A sum of squares for free fermions on a Möbius ladder of four rungs

The c are fermion operators, and n = c†c. There are N particles. Enclose the lowest eigenvalue E₀ of
  H = −(2c†₁c₂ − c†₁c₅ + 2c†₁c₈ + 2c†₂c₃ − c†₂c₆ + 2c†₃c₄ − c†₃c₇ + 2c†₄c₅ − c†₄c₈ + 2c†₅c₆ + 2c†₆c₇ + 2c†₇c₈ + h.c.); N = 5

Bounds are rounded outwards (lower ones down, upper ones up). Unless stated otherwise, percentages come from the rounded numbers as printed.

The aim is to write the energy as a constant plus squares A†A, whose means cannot be negative. H is unchanged by complex conjugation and the site permutations (1 2 3 4 5 6 7 8) and (1 3)(4 8)(5 7). Average the ground state over the group that these generate, and write ≃ between operators that then have equal means. Then H ≃ −32c†₁c₂ + 8c†₁c₅. Take
  A₁ = 2c₁ − 2c₄ + 3c₅ − 4c₆ + 4c₇ − 2c₈
    A₁†A₁ = 4n₁ + 4n₄ + 9n₅ + 16n₆ + 16n₇ + 4n₈ − (4c†₁c₄ − 6c†₁c₅ + 8c†₁c₆ − 8c†₁c₇ + 4c†₁c₈ + 6c†₄c₅ − 8c†₄c₆ + 8c†₄c₇ − 4c†₄c₈ + 12c†₅c₆ − 12c†₅c₇ + 6c†₅c₈ + 16c†₆c₇ − 8c†₆c₈ + 8c†₇c₈ + h.c.) ≃ 53n₁ − 92c†₁c₂ + 72c†₁c₃ − 52c†₁c₄ + 20c†₁c₅
  A₂ = 2c†₁ − 4c†₃ − 7c†₄ − 6c†₅ − 4c†₆ + 2c†₈
    A₂†A₂ = 125 − 4n₁ − 16n₃ − 49n₄ − 36n₅ − 16n₆ − 4n₈ + (8c†₁c₃ + 14c†₁c₄ + 12c†₁c₅ + 8c†₁c₆ − 4c†₁c₈ − 28c†₃c₄ − 24c†₃c₅ − 16c†₃c₆ + 8c†₃c₈ − 42c†₄c₅ − 28c†₄c₆ + 14c†₄c₈ − 24c†₅c₆ + 12c†₅c₈ + 8c†₆c₈ + h.c.) ≃ 125 − 125n₁ − 196c†₁c₂ − 72c†₁c₃ + 52c†₁c₄ + 52c†₁c₅
  (Σn − 5) ≃ −5 + 8n₁, whose mean is 0
Let W = A₁†A₁ + A₂†A₂ + 9(Σn − 5), and compare it with the energy term by term:
operator | coefficient in W | in 9H
c†₁c₂ | −92 − 196 = −288 | −288
c†₁c₅ | 20 + 52 = 72 | 72
n₁ | 53 − 125 + 9·8 = 0 | 0
c†₁c₄ | −52 + 52 = 0 | 0
c†₁c₃ | 72 − 72 = 0 | 0
1 | 125 + 9·(−5) = 80 | 0
So 9H ≃ W − 80. As ⟨W⟩ ≥ 0, E₀ ≥ −80/9 ≥ −8.8889.

For an upper bound, fill the orthogonal orbitals (−1, 2, 3, 1, 1, 3, 2, −1), (1, 0, 0, 1, 1, 0, 0, 1), (1, 1, 0, −1, −1, 0, 1, 1), (0, −1, −2, −1, 1, 2, 1, 0) and (−3, −4, 1, 2, −2, −1, 4, 3). Then γᵢⱼ = ⟨c†ᵢcⱼ⟩ is the sum of vᵢvⱼ/|v|² over the orbitals v, so γ₁₁ = γ₄₄ = γ₅₅ = γ₈₈ = 3/5, γ₂₂ = γ₃₃ = γ₆₆ = γ₇₇ = 13/20, γ₁₂ = γ₁₈ = γ₂₃ = γ₃₄ = γ₄₅ = γ₅₆ = γ₆₇ = γ₇₈ = 3/10, γ₁₅ = γ₄₈ = 3/20, γ₂₆ = γ₃₇ = 1/10. This gives −32·(3/10) + 4·(3/20) + 4·(1/10) = −43/5 from the hopping. So ⟨H⟩ = −43/5 = −8.6.

Hence −8.8889 ≤ E₀ ≤ −8.6, a gap of 3.4% of the energy that the trial state gains by hopping (8.6). Numerically (uncertified) E₀ ≈ −8.6569, so the lower bound has 80% of the slack. Of the unrounded lower bound's slack in the ground state, in shares rounded to add up, the squares in turn hold 74%, 26%.